The one-dimensional soft-Coulomb model of [He–H–H–H–H]³⁺

Three electrons on a continuous line repel by w(r) = 1/√(r² + 2.25), in atomic units. Fixed nuclei of charges 2, 1, 1, 1 and 1 at x = −6, −3.5, −0.5, 2 and 6 attract each with v(x) = −2/√((x + 6)² + 2.25) − 1/√((x + 3.5)² + 2.25) − 1/√((x + 0.5)² + 2.25) − 1/√((x − 2)² + 2.25) − 1/√((x − 6)² + 2.25). E is the lowest doublet, and E′ the lowest quartet. Nuclear repulsion is not included.

Bounds, including those on v and orbital energies, are rounded outwards (lower ones down, upper ones up). Gaps come from the printed numbers.

Cutting the line at ±15 with Neumann conditions can only lower E, and v ≥ −0.481 outside. With one, two or three electrons out there, their repulsion dropped and the rest bounded as below, the energy is at least −3.373 − 0.481 = −3.854, −1.884 − 2 × 0.481 = −2.846 or −3 × 0.481 = −1.443. So a lower bound for |x| < 15 holds on the whole line, up to −3.854.

At the nuclei, v(−6) = −4/3 − 1/√8.5 − 1/√32.5 − 1/√66.25 − 1/√146.25 = −2.057, v(−3.5) = −2/√8.5 − 2/3 − 1/√11.25 − 1/√32.5 − 1/√92.5 = −1.930, v(−0.5) = −2/√32.5 − 1/√11.25 − 2/3 − 1/√8.5 − 1/√44.5 = −1.809, v(2) = −2/√66.25 − 1/√32.5 − 1/√8.5 − 2/3 − 1/√18.25 = −1.665 and v(6) = −2/√146.25 − 1/√92.5 − 1/√44.5 − 1/√18.25 − 2/3 = −1.320. Inside the cuts, orbitals 1 to 4 have energies of at least −1.884, −1.688, −1.522, −1.335. Dropping w gives E ≥ −2 × 1.884 − 1.688 = −5.456.

A preliminary trial state gives E ≤ −4.55. Bazley's inequality w ≥ P[P(w + c)⁻¹P]⁻¹P − c holds for any projection P and shift c > 0. If P keeps the orbital products with energy under the cutoff −4.55 + 3c, all others stay at or above −4.55, and a finite matrix gives the bound. Projected singly, the pairs in the orbitals (1,1,2), even or odd under exchange, would trade means for harmonic means:
pair | number | ⟨w⟩ | 1/⟨1/(w + 0.05)⟩ − 0.05
(1,1) even | 1 | 0.481 | 0.433
(1,2) odd | 1.5 | 0.307 − 0.054 ≈ 0.253 | 0.226
(1,2) even | 0.5 | 0.307 + 0.054 ≈ 0.361 | 0.289
First order is about −5.456 + 0.481 + 1.5 × 0.253 + 0.5 × 0.361 ≈ −4.415. The cutoff −4.4 keeps 33 doublets and gives −4.554. The best trial state's main configurations in the first eight orbitals have these uncertified weights.
orbitals | energy | in that matrix's lowest state | in the best trial state
(1,1,2) | −2 × 1.884 − 1.688 = −5.456 | 0.6223 | 0.6141
(1,1,3) | −2 × 1.884 − 1.522 = −5.290 | 0.2666 | 0.2657
(1,1,4) | −2 × 1.884 − 1.335 = −5.103 | 0.0618 | 0.0631
(1,2,3) | −1.884 − 1.688 − 1.522 = −5.094 | 0.0146 | 0.0139
(2,2,3) | −2 × 1.688 − 1.522 = −4.898 | 0.0098 | 0.0111
(1,2,4) | −1.884 − 1.688 − 1.335 = −4.907 | 0.0069 | 0.0078
(2,3,3) | −1.688 − 2 × 1.522 = −4.732 | 0.0055 | 0.0067
all others | – | 0.0125 | 0.0176

Rayleigh–Ritz with walls at ±15 gives upper bounds, and gaps are relative to w's effect, 0.905.
c | cutoff | Neumann states | lower | upper | gap | time
0.05 | −4.4 | 33 | −4.5540 | −4.5471 | 0.76% | 60 ms
0.2 | −3.95 | 85 | −4.5518 | −4.5500 | 0.20% | 80 ms
0.5 | −3.05 | 352 | −4.55086 | −4.55056 | 0.033% | 0.18 s
1 | −1.55 | 1402 | −4.550683 | −4.550643 | 0.0044% | 1.6 s
So −4.550683 ≤ E ≤ −4.550643. Removing electrons in turn (the least spin is lowest, by Lieb–Mattis) leaves [He–H–H–H–H]⁴⁺ in [−3.37201, −3.37200], costing 1.178633 to 1.178683, then [He–H–H–H–H]⁵⁺ in [−1.88330, −1.88329], costing 1.48870 to 1.48872.

The same method encloses the other state.
state | bound without w (inside the cuts) | main orbitals and weight | lower | upper | minus E
lowest quartet | −5.094 | (1,2,3), 78% | −4.3881359 | −4.3881275 | [0.1625071, 0.1625555]

Moving the five nuclei gives:
spacings | nuclear repulsion | that plus E | E′ − E
1.5, 2, 1.5, 3 | 3.8898 | [−1.54192, −1.54171] | [0.32217, 0.32248]
2, 2.5, 2, 3.5 | 3.2339 | [−1.70771, −1.70756] | [0.22338, 0.22361]
2.5, 3, 2.5, 4 | 2.7524301 | [−1.798253, −1.798212] | [0.1625071, 0.1625555]
3, 3.5, 3, 4.5 | 2.3884 | [−1.84473, −1.84449] | [0.12135, 0.12168]
4, 4.5, 4, 5.5 | 1.8806 | [−1.87324, −1.87264] | [0.06985, 0.07054]
The total falls at each step outwards.